The ground-state spin of Fe₇ as a sulfide-bridged vertex-sharing double cubane

All 7 sites are Fe³⁺ (s = 5/2). H = Σ J Sᵢ·Sⱼ over 12 bonds (model values, cm⁻¹):
J = 300 on 1–4, 2–4, 3–4, 4–5, 4–6, 4–7
J = 250 on 1–2, 1–3, 2–3, 5–6, 5–7, 6–7
Without diagonalizing, which total spin from 1/2 to 35/2 has the least energy E(S)? M is the total Sᶻ.

Bounds are rounded outwards (lower ones down, upper ones up) unless marked “about”. Differences and the percentage come from the printed bounds.

Lieb–Mattis fails on the loop 1–2–3–1, with its 3 antiferromagnetic bonds. A best collinear state turns 2, 4, 5 down and frustrates 1–3, 2–4, 4–5, 6–7, for an energy −20625 + 2×6875 = −6875 and |M| = 5/2.

S(A) sums the spins on the sites A, and a ⊗ b → c gives the sizes of two spins and of their sum. In a coupled state Sᵢ acts as gᵢS(A) (projection theorem), with g = 1 at first. Joining A to B adds the energy K times the product S(A)·S(B), where K = Σ J gᵢgⱼ over the bonds between them:
  Align S(2,7) to 5: g = 1/2.
  S₁ with S₃, 5/2 ⊗ 5/2 → 0: product (0 − 8.75 − 8.75)/2 = −8.75, K = 250, energy −2187.5.
  S₅ with S₆, 5/2 ⊗ 5/2 → 0: product (0 − 8.75 − 8.75)/2 = −8.75, K = 250, energy −2187.5.
  S(2,7) with S₄, 5 ⊗ 5/2 → 5/2: product (8.75 − 30 − 8.75)/2 = −15, K = 2×300×(1/2) = 300, energy −4500.
So min E ≤ −2×2187.5 − 4500 = −8875, with S = 5/2 carried by S(2,4,7). DMRG finds nothing lower, which leaves E(5/2) ≤ −8875. Any sector with a lower bound above that is out.

Split H − 750M into solvable pieces, whose minima add up to a lower bound. M′ is a piece's own M:
  50 S₄·S(1,2,3,5,6,7) is least at 5/2 ⊗ 15 → 25/2: 50×(−40) = −2000
  125 S(1,2,3,4)² − 750M′ is least at spin 2: 125×6 − 750×2 = −750; likewise S(4,5,6,7)²
Bonds in several pieces get their full J: 250 + 50 = 300 on 1–4 (and bonds equivalent by symmetry). The pieces' fields total 750 on 1, 2, 3, 5, 6, 7; 2×750 = 1500 on 4. The field in excess on single spins costs at most 750×(5/2) = 1875. Subtract the squares' s(s+1) terms, 8750. The sum is −2000 − 2×750 − 1875 − 8750 = −14125, so at M = S, E(S) ≥ −14125 + 750S. That reaches −8875 at S ≈ 7.00, and excludes S ≥ 15/2.

A moment bound minimizes ⟨H⟩ requiring only ⟨O†O⟩ ≥ 0 for spin polynomials O of a given degree (at degree 3, scalars and vectors on connected sites), and that S² acts as S(S+1) in the moments used. Optimality adds two facts about a sector's lowest state: ⟨[H, Sᵢ·Sⱼ×Sₖ]⟩ = 0, and ⟨[O, [H, O]]⟩ ≥ 0 for O = Σ c Sᵢ·Sⱼ. Certified bounds on E(S) (costs are for S = 5/2), with a dash where one wasn't run:
S | multiplets | degree 1 (3 moments, <0.1 s) ≥ | degree 2 (19, <0.1 s) ≥ | + optimality (19, <0.1 s) ≥ | + degree 3 (62, 0.2 s) ≥ | trial ≤
1/2 | 1050 | −9042.1 | −8627.1 | – | – | –
3/2 | 1974 | −9408.7 | −8819.9 | −8819.9 | −8812.6 | −8749.9
5/2 | 2666 | −9625.1 | −8883.7 | −8883.7 | −8875.1 | −8875.0
7/2 | 3060 | −9710.7 | −8821.9 | −8821.9 | −8812.6 | −8749.9
9/2 | 3150 | −9669.1 | −8634.8 | – | – | –
11/2 | 2975 | −9501.4 | −8322.6 | – | – | –
13/2 | 2604 | −9208.1 | −7885.1 | – | – | –
The spins not listed are already excluded.

Degree 1 removes none; degree 2 removes S = 1/2, 3/2 and 7/2 to 13/2. E(5/2) is enclosed to 0.1 cm⁻¹ (0.0011% of 8875). So the ground state has S = 5/2, as the collinear state suggests. The lowest level of another spin lies between −8812.6 + 8875 = 62.4 and −8749.9 + 8875.1 = 125.2 cm⁻¹ higher. In H − hM, no higher spin crosses before h = −8812.6 + 8875 = 62.4 cm⁻¹, about 67 T at g = 2 (0.9337 cm⁻¹ per tesla).

Uncertified mean ⟨Sᶻᵢ⟩ at M = S = 5/2 in the last relaxation (trial state in brackets): 0.71 (0.71) on {1,2,3,5,6,7}, −1.79 (−1.79) on {4}. Over all sites they add up to M, apart from rounding.